Closed-form bounds for a C₂₄H₁₆ hydrocarbon with five hexagons in the Hubbard model

The molecule is C₂₄H₁₆, with the SMILES c1ccc(-c2cc3ccccc3c3cc4ccccc4cc23)cc1. Its 24 carbons, numbered in that order, have one π orbital each, and the 28 bonds are 1–2–…–22, 23–24, 1–24, 4–23, 5–22, 7–12, 13–22 and 15–20. The Hamiltonian is H = −t Σ hᵢⱼ + U Σ nᵢ↑nᵢ↓, where hᵢⱼ = Σσ (c†ᵢσ cⱼσ + h.c.) hops along a bond. Here t = 1 and U = 12, so energies are in units of t.

We bracket E₀, the lowest energy of this finite lattice model with 24 π electrons, from the bond graph and its spectrum. Working figures are rounded, while bounds come from interval arithmetic.

Bounds are rounded outwards (lower ones down, upper ones up), and working figures to the nearest. Gaps and percentages come from the printed bounds.

The graph is bipartite, with the 12 atoms 1, 3, 5, 7, 9, 11, 13, 15, 17, 19, 21 and 23 on one sublattice and 12 on the other, so by Lieb's theorem the ground state has spin 0. Its adjacency matrix A has no zero eigenvalues, and the eigenvalues are ±x, where y = x² solves y¹² − 28y¹¹ + 338y¹⁰ − … + 196 = 0. So x = 2.5332, 2.2001, 2.1115, 1.7500, 1.5336, 1.3264, 1.1657, 1.1632, 1, 0.8776, 0.6741 and 0.4166. Dropping the repulsion gives E₀ ≥ −2Σx ≥ −33.505.

At half filling the repulsion equals 6Σ(nᵢ − 1)². Shared equally among each atom's bonds, it leaves 28 dimers, whose lowest states are singlets at w/2 − √(w²/4 + 4), with w the mean of 12/degree over the two ends.

degrees | bonds | w | energy ≥
2 and 2 | 10 | 6 | −0.6056
2 and 3 | 12 | 5 | −0.7016
3 and 3 | 6 | 4 | −0.8285

These add up to −19.4462. Give each atom all of its repulsion and half of each hop. Its d neighbours act as one orbital with hopping √d/2, so that star's lowest energy is 3 − √(9 + d). With 16 of degree 2 and eight of degree 3, E₀ ≥ −16×0.3167 − 8×0.4642 = −8.7808.

Langer and Mattis's bound splits H − 72 by spin, into two copies of Tσ + 3Σsᵢ(nᵢσ − ½), where Tσ is one spin's hopping and sᵢ = 2nᵢ,−σ − 1 = ±1 is conserved. With s the diagonal matrix of those signs, each is at least −½tr√(A² + 9 − 3(As + sA)). Changing sign on one sublattice reverses only the last term, so by concavity it can be dropped:
E₀ ≥ 72 − tr√(A² + 9) ≈ 72 − 2(3.9265 + 3.7203 + 3.6686 + 3.4731 + 3.3693 + 3.2801 + 3.2185 + 3.2176 + 3.1623 + 3.1257 + 3.0748 + 3.0288) = −8.5312, and the certified bound is E₀ ≥ −8.532.

For upper bounds, let the two spins fill the negative levels of −A with opposite staggered potentials ±Δ. At Δ = 5.8, with ω = √(x² + Δ²), each eigenvalue ±x contributes −x²/ω to the hopping energy and Δ/ω to the total staggered moment.

x | eigenvalues | ω | x²/ω | Δ/ω
2.5332 | 2 | 6.3291 | 1.0139 | 0.9164
2.2001 | 2 | 6.2033 | 0.7803 | 0.9350
2.1115 | 2 | 6.1724 | 0.7223 | 0.9397
1.7500 | 2 | 6.0583 | 0.5055 | 0.9574
1.5336 | 2 | 5.9993 | 0.3920 | 0.9668
1.3264 | 2 | 5.9497 | 0.2957 | 0.9748
1.1657 | 2 | 5.9160 | 0.2297 | 0.9804
1.1632 | 2 | 5.9155 | 0.2287 | 0.9805
1.0000 | 2 | 5.8856 | 0.1699 | 0.9855
0.8776 | 2 | 5.8660 | 0.1313 | 0.9887
0.6741 | 2 | 5.8390 | 0.0778 | 0.9933
0.4166 | 2 | 5.8149 | 0.0298 | 0.9974

The hopping energy is −9.1538, and the moment per atom is m = 0.96799. Each atom's double occupancy is (1 − mᵢ²)/4, and uneven moments only lower the total, so this spin-density wave's repulsion is at most 72(1 − m²) ≈ 4.5357, and E₀ ≤ −4.618.

A product of singlets puts the six-electron ground state on the hexagons {1, 2, 3, 4, 23, 24}, {7, 8, 9, 10, 11, 12} and {13, 14, 15, 20, 21, 22} (at most −1.3998 each) and the two-electron one on 5–6, 16–17 and 18–19 (6 − √40 = −0.3246 each). The other seven bonds average to zero, so E₀ ≤ −5.173.

With the product of singlets, −8.532 ≤ E₀ ≤ −5.173, a gap of 65% of that state's binding energy from separate atoms. The ground state is also a trial state at any other U′, with energy E₀ + (U′ − 12)D, where D = Σ⟨nᵢ↑nᵢ↓⟩. Langer and Mattis's bound is −14.379 at U′ = 6 and −3.161 at U′ = 35, so (−3.161 + 5.173)/23 ≤ D ≤ (−5.173 + 14.379)/6. The mean double occupancy D/24 therefore lies between 0.003 and 0.064.